Chiral Rabi model with a Stark term: fifth level of a sector

A doublet (σz = ±1, σ₊ = σ₋† = |↑⟩⟨↓|) couples to untruncated oscillators a and b. In units of a's quantum,
H = a†a + b†b + 1.5σz + 0.25σz a†a + 0.6(aσ₊ + a†σ₋) + 0.6(b†σ₊ + bσ₋).
Enclose the fifth-lowest eigenvalue E among the states that H connects to |0,0,↓⟩ (no quanta in a, none in b).

Bounds are rounded outwards (lower ones down, upper ones up). Gaps and percentage errors come from the printed numbers.

aσ₊ annihilates |0,0,↓⟩, and b†σ₊ and a†σ₋ alternately generate |0,0,↓⟩, |0,1,↑⟩, |1,1,↓⟩, |1,2,↑⟩, |2,2,↓⟩, …. In this chain d(n) = ⟨n|H|n⟩ and β(n) = ⟨n−1|H|n⟩², counting sites from 0.
|j,j,↓⟩: d(2j) = j + j − 1.5 − 0.25j = 1.75j − 1.5, β(2j) = 0.36j.
|j,j+1,↑⟩: d(2j+1) = j + (j+1) + 1.5 + 0.25j = 2.25j + 2.5, β(2j+1) = 0.36(j+1).
Thus d = −1.5, 2.5, 0.25, 4.75, 2, 7, 3.75, 9.25, … and β = 0, 0.36, 0.36, 0.72, 0.72, 1.08, 1.08, 1.44, ….

For any weight q > 0, a link can lower the energy by at most qψ(n)² + (β/q)ψ(n−1)², by a completed square. So H ≥ diag R, with R(n) = d(n) − q(n) − β(n+1)/q(n+1) and q(0) = 0. For the tail, q(2j) = 0.4j and q(2j+1) = 1.25(j+1) give
R(2j) = 1.75j − 1.5 − 0.4j − 0.288 = 1.35j − 1.788,
R(2j+1) = 2.25j + 2.5 − 1.25(j+1) − 0.9 = j + 0.35.
Beyond site 10, R(n) ≥ R(11) = 5.35 ≥ x = 3.234, so there the pivots of H − x, eliminated inwards by p(n) = d(n) − x − β(n+1)/p(n+1), are at least q(n). From q(11) = 7.5, rounding down:
p(10): 4.016 − 2.16/7.5 → 3.728
p(9): 8.266 − 1.8/3.728 → 7.783
p(8): 2.266 − 1.8/7.783 → 2.034
p(7): 6.016 − 1.44/2.034 → 5.308
p(6): 0.516 − 1.44/5.308 → 0.244
p(5): 3.766 − 1.08/0.244 → −0.661
p(4): −1.234 + 1.08/0.661 → 0.399
p(3): 1.516 − 0.72/0.399 → −0.289
p(2): −2.984 + 0.72/0.289 → −0.493
p(1): −0.734 + 0.36/0.493 → −0.004
p(0): −4.734 + 0.36/0.004 → 85.266
With four negative pivots, Sylvester's law of inertia allows at most four levels below x, so E ≥ 3.234.

Cutting the chain after site 10 can only raise each level (Ritz). At x = 3.236, rounding up:
p(10): 4.014 → 4.014
p(9): 8.264 − 1.8/4.014 → 7.816
p(8): 2.264 − 1.8/7.816 → 2.034
p(7): 6.014 − 1.44/2.034 → 5.307
p(6): 0.514 − 1.44/5.307 → 0.243
p(5): 3.764 − 1.08/0.243 → −0.68
p(4): −1.236 + 1.08/0.68 → 0.353
p(3): 1.514 − 0.72/0.353 → −0.525
p(2): −2.986 + 0.72/0.525 → −1.614
p(1): −0.736 + 0.36/1.614 → −0.512
p(0): −4.736 + 0.36/0.512 → −4.032
Five are negative, so E < 3.236.

Likewise, with more digits and enough sites to converge, for levels 1 to 6:
level | uncoupled | lower | upper
1 | −1.5 | −1.5927 | −1.5926
2 | 0.25 | −0.0424 | −0.0423
3 | 2 | 1.5785 | 1.5786
4 | 2.5 | 2.7170 | 2.7171
5 | 3.75 | 3.2347 | 3.2348
6 | 4.75 | 4.9087 | 4.9088
Levels 4 and 5 stay at least 0.517 apart.

Levels 4 to 6 have the mean spacing D ≈ 1.10. Each row is a separate certificate, whose pivots keep more digits than the worked ones.
last site kept | lower (pivots) | upper (chain cut there) | gap/D | time
4 | 2.26 (tail) | 5.14 | 2.6 | 3 ms
5 | 2.26 (tail) | 5.10 | 2.6 | 3 ms
7 | 3.225 | 3.264 | 0.035 | 3 ms
8 | 3.2338 | 3.2379 | 0.0037 | 4 ms
10 | 3.234713 | 3.234730 | 1.5e-5 | 4 ms
12 | 3.234717884 | 3.234717908 | 2.2e-8 | 3 ms
(tail): set by the least R further out.

The uncertified eigenvector's largest weights are 86.7% on |3,3,↓⟩, 4.8% on |2,3,↑⟩ and 4.4% on |3,4,↑⟩, with ⟨a†a⟩ ≈ 2.94, ⟨b†b⟩ ≈ 3.04 and ⟨σz⟩ ≈ −0.805. Second-order perturbation theory about site 6 gives 3.75 − 1.08/3.25 − 1.44/5.5 ≈ 3.156, which is too low by 7.2% of D.